Local-energy lower bounds in the M = 0⁺ sector of a two-dimensional trion X⁻ with masses 1.5 : 1 : 8

Particles 1 and 2 are electrons from different bands, with masses 1.5 and 1, and 3 is a hole of mass 8. They move in a continuous plane with parabolic bands and 1/r potentials. With ħ = e²/ε = 1,
H = p₁²/3 + p₂²/2 + p₃²/16 − 1/r₁ − 1/r₂ + 1/r₁₂,
where r₁ and r₂ are measured from particle 3 and p₃ = −p₁ − p₂.
The M = 0⁺ sector has angular momentum 0 and even parity under reflection. Its continuum starts at E∞ = −48/19, the 1s energy of the exciton (1, 3), whose reduced mass is about 1.263. Bound the bottom E₁ of its spectrum from below without knowing any higher level, with gaps relative to |E∞|.

Bounds and the final range are rounded outwards (lower ends down, upper ends up). Gaps come from the printed numbers.

Barta's inequality. Take φ = exp(−S), which needn't be normalizable. Writing ψ = φf gives ⟨H⟩ = ∫ |φ|² Σᵢ|∇ᵢf|²/(2mᵢ) + ⟨Hφ/φ⟩, so E₁ is at least the infimum of the local energy Hφ/φ = V + Σᵢ(ΔᵢS − |∇ᵢS|²)/(2mᵢ). The poles of the potential V cancel if S's slope in each distance is exactly that pair's reduced mass times its attraction, divided by ½ (in a plane), here (24/19) × 1/0.5, (8/9) × 1/0.5 and −0.6 × 1/0.5. That gives S₀ = (48/19)r₁ + (16/9)r₂ − 1.2r₁₂ and, with θᵢ the angle at particle i,
Hφ/φ = −4706/855 + (192/95) cos θ₁ + (32/15) cos θ₂ − (32/57) cos θ₃.
This is least on a straight line, since a stationary triangle would need all three cosines' coefficients to share a strict sign. With particle 1, 2 or 3 in the middle it is −1018/171, −278/45 or −674/855, so E₁ ≥ −278/45. Dropping the repulsion and p₃² gives −5, which is better. From above, 126 Hylleraas terms give E₁ ≤ −2.5558.

Cubic corrections. Take S = S₀ + P/(ℓ² + r₁² + r₂²) with ℓ = 1, where the cubic P leaves those slopes unchanged wherever two particles meet. Hφ/φ is concave in P, so the best P solves a convex problem. Its terms were dropped one at a time, always the one least missed on a sample of triangles. The table admits them in the reverse order, and gives the best bound so far:
term added | E₁ ≥ | gap/|E∞|
r₁(r₂² − r₁₂²) | −278/45 | 1.4
r₁₂² | −5.97 | 1.4
r₂(r₁² − r₁₂²) | −4.88 | 0.92
r₁³ | −4.77 | 0.88
r₂³ | −4.08 | 0.60
r₁₂³ | −3.99 | 0.57
[r₁r₂(r₁ + r₂ − r₁₂) + r₁₂(r₁² + r₂²)/2] | −3.72 | 0.46
r₂² | −3.71 | 0.46
r₁² | −3.66 | 0.44
r₁₂(r₁² − r₂²) | −3.65 | 0.43
With all the terms, ℓ = 0.2 gives −4.33, ℓ = 0.5 gives −3.91 and ℓ = 3 gives −4.22.

Certificates. Clearing denominators turns Hφ/φ − E into a polynomial of degree 11, and its Bernstein coefficients are checked to be nonnegative on boxes of size and shape that cover all triangles, however large. With P's coefficients rounded, which can cost a little,
P = 0.72r₁₂² − 0.57r₁(r₂² − r₁₂²) − 0.57r₂(r₁² − r₁₂²) proves E₁ ≥ −4.9;
P = 0.84r₁₂² − 0.77r₁³ − 0.73r₂³ − 0.23r₁(r₂² − r₁₂²) − 0.27r₂(r₁² − r₁₂²) proves E₁ ≥ −4.09;
P = 0.111r₂² + 0.776r₁₂² − 1.45r₁³ − 1.38r₂³ − 0.715r₁₂³ − 1.06r₁(r₂² − r₁₂²) − 1.11r₂(r₁² − r₁₂²) + 1.28[r₁r₂(r₁ + r₂ − r₁₂) + r₁₂(r₁² + r₂²)/2] proves E₁ ≥ −3.72. On a few triangles, the local energy of S₀ compares as follows with that for the last P, whose three parts use the unrounded slopes:
r₁, r₂, r₁₂ | Hφ/φ for S₀ | S's three slopes | V | terms linear in S | quadratic term | Hφ/φ
0.3, 0.6, 0.3 | −6.0 | 2.37, 1.12, −0.565 | −1.7 | 2.8 | −3.8 | −2.7
0.3, 0.6, 0.9 | −0.8 | 2.51, 1.37, −0.174 | −3.9 | 3.6 | −2.6 | −2.9
0.3, 1.5, 1.2 | −6.0 | 2.53, 0.299, 0.134 | −3.2 | 3.4 | −2.5 | −2.3
0.3, 1.5, 1.8 | −0.8 | 2.69, 0.478, −0.0311 | −3.4 | 3.4 | −2.8 | −2.8
0.6, 0.3, 0.3 | −6.2 | 1.74, 1.70, −0.571 | −1.67 | 3.02 | −3.76 | −2.41
0.6, 3, 3 | −3.3 | 2.67, 0.225, 0.0387 | −1.7 | 1.7 | −2.9 | −2.9
1.2, 1.5, 0.3 | −6.0 | 2.04, 0.896, −0.754 | 1.8 | −0.7 | −3.1 | −2.0
1.5, 0.6, 1.2 | −4.7 | 0.969, 1.77, 0.104 | −1.5 | 1.7 | −2.3 | −2.1

What holds the cubic bound down at ℓ = 1. The dual optimum (uncertified) is a distribution over the triangles where Hφ/φ is least. Each row merges nearby triangles and shows the heaviest:
weight | r₁, r₂, r₁₂
45% | 0.62, 0.77, 1.26
16% | infinitely large, as 1.00 : 1.00 : ≈ 0 (flat)
15% | 0.245, 0.245, ≈ 0 (flat)
11% | ≈ 0, 0.612, 0.612 (flat)
6% | infinitely large, as 1.00 : ≈ 0 : 1.00 (flat)
5% | 0.600, ≈ 0, 0.600 (flat)
2% | all others

Higher degrees. Take S = S₀ + P/(ℓ² + r₁² + r₂²)ⁿ, with P of degree 2n + 1 and ℓ from a coarse scan:
n | coefficients | ℓ | E₁ ≥ | gap/|E∞| | seconds
1 | 10 | 1 | −3.65 | 0.43 | 1
2 | 40 | 0.8 | −2.745 | 0.075 | 4
3 | 98 | 0.5 | −2.6065 | 0.020 | 30
So −2.6065 ≤ E₁ ≤ −2.5558. The binding energy lies between 0.0294 and 0.0802.